Lower bounds from spin-reflection positivity for a C₁₁H₁₁ radical with one square in the Pariser–Parr–Pople model

The molecule is C₁₁H₁₁, with the SMILES [CH2]C(=C)C1=CC(C=CC=C)=C1. Its 11 carbons, numbered in that order, have one π orbital each, and the 11 bonds are 1–2–3, 4–5–…–10, 2–4, 4–11 and 6–11. The Hamiltonian is H = −t Σ hᵢⱼ + U Σ nᵢ↑nᵢ↓ + Σ Vᵢⱼ(nᵢ − 1)(nⱼ − 1), where hᵢⱼ = Σσ (c†ᵢσ cⱼσ + h.c.) hops along a bond. Here t = 2.4 eV and U = 11.26 eV. The geometry is idealized as flat, with bonds of 1.4 Å, regular rings, radial bonds from the rings and 120° angles in the chains; 1–2–4–5, 11–6–7–8, 6–7–8–9 and 7–8–9–10 are trans. The last sum has each pair of atoms once. At r Å apart, Vᵢⱼ is Ohno's form U/√(1 + (Ur/14.4)²) rounded to 0.01 eV, which at the shortest distances gives 7.59 eV at 1.40 Å, 6.11 eV at 1.98 Å and 5.25 eV at 2.425 Å.

E(M) is the lowest energy of this finite lattice model with 11 π electrons and Sᶻ = M, that is, with total spin at least M. We certify these energies and the spin gap.

Bounds are rounded outwards (lower ones down, upper ones up), unless marked ≈. Differences and percentages come from the printed numbers.

Atoms 1, 3, 4, 6, 8 and 10 form one sublattice, against five in the other, and we start from half the difference, M = 1/2. Exchange particles and holes for the down spins, with a sign on one sublattice. A state becomes a 462×462 matrix W, indexed by the occupations a of six up electrons and b of six down holes. H acts as L(W) = TW + WT + D∘W, where T is the spinless hopping, ∘ multiplies entries, and D(a, b) = ½Σᵢⱼ Vᵢⱼ(aᵢ − bᵢ)(aⱼ − bⱼ) with Vᵢᵢ = 11.26 eV. Moving one electron from atom 1 to 2 costs D = 11.26 − 7.59 = 3.67 eV. The matrix V has no eigenvalue below 1.74 eV, so the cross term −a·Vb is minus a Gram matrix.

Replacing a Hermitian W by |W| can't raise that term and changes no other, so some lowest state has W₀ ⪰ 0 (Lieb). If W ≻ 0 and L(W) ⪰ eW, then E(1/2) tr(W₀W) = tr(W₀L(W)) ≥ e tr(W₀W). This matrix form of Barta's bound needs only 462×462 factorizations for 213,444 amplitudes. The Hückel levels are ±5.603, ±4.157, ±3.394, ±1.781 and 0 (three times) eV. W = 1 has L(W) = 2T, so the lowest six give e ≈ 2×(−14.935) = −29.870 eV. The best determinant found gives −20.34051 eV and a converged Lanczos vector −21.42537 eV. Errors below are measured from the latter, as shares of the correlation energy between the two, 1.08486 eV.

The matrix exp(−βT) is a projected spin-density-wave state, and multiplying its entries by exp(−gD), a Jastrow factor, keeps it positive (β and g are in 1/eV). With tr W² = 1 and δ = 10⁻⁷ added to the diagonal, the largest e and the Rayleigh quotient bracket E(1/2) (a dash is below −100):

β | g = 0 | g = 0.02 | g = 0.05 | g = 0.07 | g = 0.1
0.3 | [−32, −19.9] | [−23.9, −19.6] | [−23.1, −19.1] | [−23.3, −18.6] | [−23.8, −17.8]
0.5 | [–, −20.51] | [−68, −20.78] | [−25.1, −20.89] | [−22.34, −20.79] | [−22.8, −20.4]
0.7 | [–, −20.1] | [–, −20.66] | [−37, −21.08] | [−24.8, −21.17] | [−22.9, −21.05]
1.5 | [–, −19.4] | [–, −20.1] | [−63, −20.80] | [−45, −21.07] | [−34, −21.21]
3 | [–, −19.2] | [–, −19.9] | [−75, −20.67] | [−56, −20.97] | [−42, −21.15]
10 | [–, −19.1] | [–, −19.9] | [–, −20.66] | [–, −20.96] | [–, −21.14]

The best lower bound here, at β = 0.5 and g = 0.07, errs by 84%, and the best upper bound, at β = 1.5 and g = 0.1, by 20%. The latter state's own lower bound is worse than that of W = 1. Lanczos vectors grown from W = 1 needn't be positive, so δ is tuned for their lower bounds.

steps | least eigenvalue of W | δ | E(1/2) ≥ | error | E(1/2) ≤ | error
4 | −0.03 | 0.1 | −25.10 | 339% | −18.295 | 289%
8 | −0.005 | 0.03 | −22.72 | 119% | −21.148 | 26%
12 | −0.003 | 0.03 | −23.33 | 176% | −21.370 | 5.1%
16 | −7×10⁻⁴ | 0.03 | −24.96 | 326% | −21.393 | 3.0%
24 | −5×10⁻⁴ | 0.003 | −22.93 | 139% | −21.4169 | 0.78%
32 | −3×10⁻⁴ | 0.001 | −21.98 | 51% | −21.4238 | 0.14%
48 | −4×10⁻⁵ | 3×10⁻⁴ | −21.55 | 11% | −21.42535 | 0.0018%

After 139 Lanczos steps, W's eigenvalues begin 0.742, 0.487, 0.245, 0.172 and 0.136, and three of the 462 are below 10⁻⁷. With δ = 10⁻⁹ it proves −21.42538 ≤ E(1/2) ≤ −21.42537 eV, in 4.2 s. Other sectors go the same way.

M | size of W | free electrons | E(M) ≥ | E(M) ≤ | E(M) − E(M − 1)
1/2 | 462 | −29.870 | −21.4254 | −21.4253 | –
3/2 | 330 | −29.870 | −21.1754 | −21.1753 | [0.2499, 0.2501]
5/2 | 165 | −26.308 | −18.6228 | −18.6227 | [2.5525, 2.5527]
7/2 | 55 | −19.520 | −13.5371 | −13.5370 | [5.0856, 5.0858]
9/2 | 11 | −11.206 | −7.8603 | −7.8602 | [5.6767, 5.6769]
11/2 | 1 | 0.000 | 0.0000 | 0.0000 | [7.8602, 7.8603]

So the ground state is a doublet, and the lowest state of higher spin is 0.2499 to 0.2501 eV above it, against 0.000 eV for free electrons.